Sturmian bounds for LiHeH₄⁸⁺ as a piece of the simple cubic lattice

Nuclei 1–6, of charges 1, 1, 1, 2, 3, 1, are fixed at (0,0,1), (0,1,1), (1,1,1), (1,2,0), (1,2,1) and (2,1,1), in units of 0.6. An electron in ℝ³, at distances r₁, …, r₆ from them, has H = −½Δ − 1/r₁ − 1/r₂ − 1/r₃ − 2/r₄ − 3/r₅ − 1/r₆ in atomic units. We enclose its ground energy E.

Bounds are rounded outwards (lower ones down, upper ones up), and the ratios Mv/v up for E's lower bound and down for its upper one. Gaps and percentages of −E come from the printed bounds.

The point group is C₁, and no two sites are equivalent. The table gives the distances Rᵢⱼ, the potential of the other charges Zⱼ, and ⟨H⟩ (rounded up) in each nucleus's own 1s orbital. Distances, overlaps and matrices are shown rounded, but used unrounded.
site | to 1 | to 2 | to 3 | to 4 | to 5 | to 6 | Σ Zⱼ/Rᵢⱼ | 1s energy
1 | 0 | 0.6 | 0.849 | 1.47 | 1.34 | 1.34 | 7.19 | −5.83
2 | 0.6 | 0 | 0.6 | 1.04 | 0.849 | 1.2 | 9.63 | −6.66
3 | 0.849 | 0.6 | 0 | 0.849 | 0.6 | 0.6 | 11.9 | −7.15
4 | 1.47 | 1.04 | 0.849 | 0 | 0.6 | 1.04 | 8.78 | −9.57
5 | 1.34 | 0.849 | 0.6 | 0.6 | 0 | 0.849 | 8.10 | −12.1
6 | 1.34 | 1.2 | 0.6 | 1.04 | 0.849 | 0 | 8.71 | −6.42
Site 5 gives E ≤ −12.1, and merging all 9 units of charge gives E ≥ −40.5.

In the inner product of −½Δ + k²/2, k/rᵢ = Σₙ Pᵢₙ/n, where Pᵢₙ projects on the n² Sturmians of shell n about site i (hydrogen orbitals, all with exponent k). So H ≥ −k²/2 exactly when K = Σ ZᵢPᵢₙ/n is at most k (Birman–Schwinger). Past shell N, replacing 1/n by 1/(N+1) raises K and gives a lower bound on E, while replacing it by 0 gives an upper bound. As Σₙ Pᵢₙ = 1, either leaves a finite matrix.

For N = 1, K ≤ 4.5 + ½Σ ZᵢPᵢ₁, and that sum's nonzero eigenvalues are those of Mᵢⱼ = S(Rᵢⱼ)Zⱼ, with the overlap S(R) = (1+kR)e^(−kR). For a positive v, the top one lies between the least and greatest (Mv)ᵢ/vᵢ (Collatz–Wielandt). At k = 6.1, S(0.6) = 0.120, S(0.849) = 0.035, S(1.04) = 0.013, S(1.2) = 0.0055, S(1.34) = 0.0026 and S(1.47) = 0.0013. Here are M and a v:
M | 1 | 2 | 3 | 4 | 5 | 6 | v | Mv/v
1 | 1 | 0.120 | 0.035 | 0.003 | 0.008 | 0.003 | 1 | 1.183
2 | 0.120 | 1 | 0.120 | 0.026 | 0.105 | 0.006 | 1 | 1.586
3 | 0.035 | 0.120 | 1 | 0.070 | 0.360 | 0.120 | 1 | 2.424
4 | 0.001 | 0.013 | 0.035 | 2 | 0.360 | 0.013 | 1 | 3.142
5 | 0.003 | 0.035 | 0.120 | 0.240 | 3 | 0.035 | 3 | 3.145
6 | 0.003 | 0.006 | 0.120 | 0.026 | 0.105 | 1 | 1 | 1.468
So K ≤ 4.5 + 3.145/2 ≤ 6.1, and E ≥ −18.605.
For the upper bound, K ≥ Σ ZᵢPᵢ₁. At k = 3.7, S(0.6) = 0.350, S(0.849) = 0.179, S(1.04) = 0.104, S(1.2) = 0.064, S(1.34) = 0.042 and S(1.47) = 0.028. Here are M and a v:
M | 1 | 2 | 3 | 4 | 5 | 6 | v | Mv/v
1 | 1 | 0.350 | 0.179 | 0.056 | 0.125 | 0.042 | 1 | 3.779
2 | 0.350 | 1 | 0.350 | 0.207 | 0.538 | 0.064 | 2 | 4.607
3 | 0.179 | 0.350 | 1 | 0.359 | 1.049 | 0.350 | 4 | 3.940
4 | 0.028 | 0.104 | 0.179 | 2 | 1.049 | 0.104 | 5 | 3.910
5 | 0.042 | 0.179 | 0.350 | 0.699 | 3 | 0.179 | 8 | 3.706
6 | 0.042 | 0.064 | 0.350 | 0.207 | 0.538 | 1 | 2 | 4.453
So K reaches 3.706 ≥ 3.7, and E ≤ −6.845.

More shells, with k tuned, give these bounds in interval arithmetic.
N | functions | tail 9/(N+1) | lower | upper | gap/(−E) | time
1 | 6 | 9/2 | −18.4 | −7.0 | 89% | 20 ms
2 | 30 | 3 | −14.2 | −10.0 | 33% | 20 ms
3 | 84 | 9/4 | −13.3 | −11.7 | 12% | 20 ms
4 | 180 | 9/5 | −13.04 | −12.39 | 5.1% | 50 ms
6 | 546 | 9/7 | −12.91 | −12.72 | 1.5% | 0.2 s
8 | 1224 | 1 | −12.875 | −12.794 | 0.63% | 1.4 s
9 | 1710 | 9/10 | −12.868 | −12.808 | 0.47% | 2.9 s
From N = 6 to 9 the gap falls like N^−2.8. The upper bound passes site 5's −12.1 by N = 4. An uncertified Ritz calculation in 312 Gaussians gives −12.845.

A cut only misprices the weight beyond it. Here, uncertified, are the N = 9 trial state's weights ⟨Pᵢₙ⟩ in percent, the Gaussians' ⟨1/rᵢ⟩ = −∂E/∂Zᵢ, and the same derivative of the N = 2 lower bound.
site | n=1 | 2 | 3 | 4 | 5 | 6 | n>6 | ⟨1/rᵢ⟩ | at N=2
1 | 0.4 | 3.5 | 15.0 | 29.6 | 25.8 | 10.0 | 15.7 | 0.815 | 1.45
2 | 4.9 | 22.3 | 38.9 | 21.5 | 4.8 | 2.7 | 4.9 | 1.28 | 1.59
3 | 19.3 | 42.5 | 27.4 | 4.9 | 2.4 | 0.9 | 2.6 | 1.83 | 1.95
4 | 22.5 | 39.9 | 27.8 | 4.7 | 1.9 | 0.8 | 2.4 | 1.90 | 2.20
5 | 70.5 | 25.0 | 3.5 | 0.4 | 0.3 | 0.1 | 0.2 | 3.03 | 4.01
6 | 4.0 | 21.2 | 39.9 | 22.5 | 4.7 | 2.8 | 4.9 | 1.25 | 1.58
So ⟨−½Δ⟩ ≈ −12.85 + 0.815 + 1.28 + 1.83 + 2×1.90 + 3×3.03 + 1.25 ≈ 5.2. Cutting only some sites from 6 shells to 2 drops the lower bound from −12.91 to −13.33 for {1} (3.3% of −E), −13.08 for {2} (1.3%), −13.08 for {6} (1.3%), −13.04 for {4} (1.0%), −12.98 for {3} (0.55%) and −12.93 for {5} (0.16%).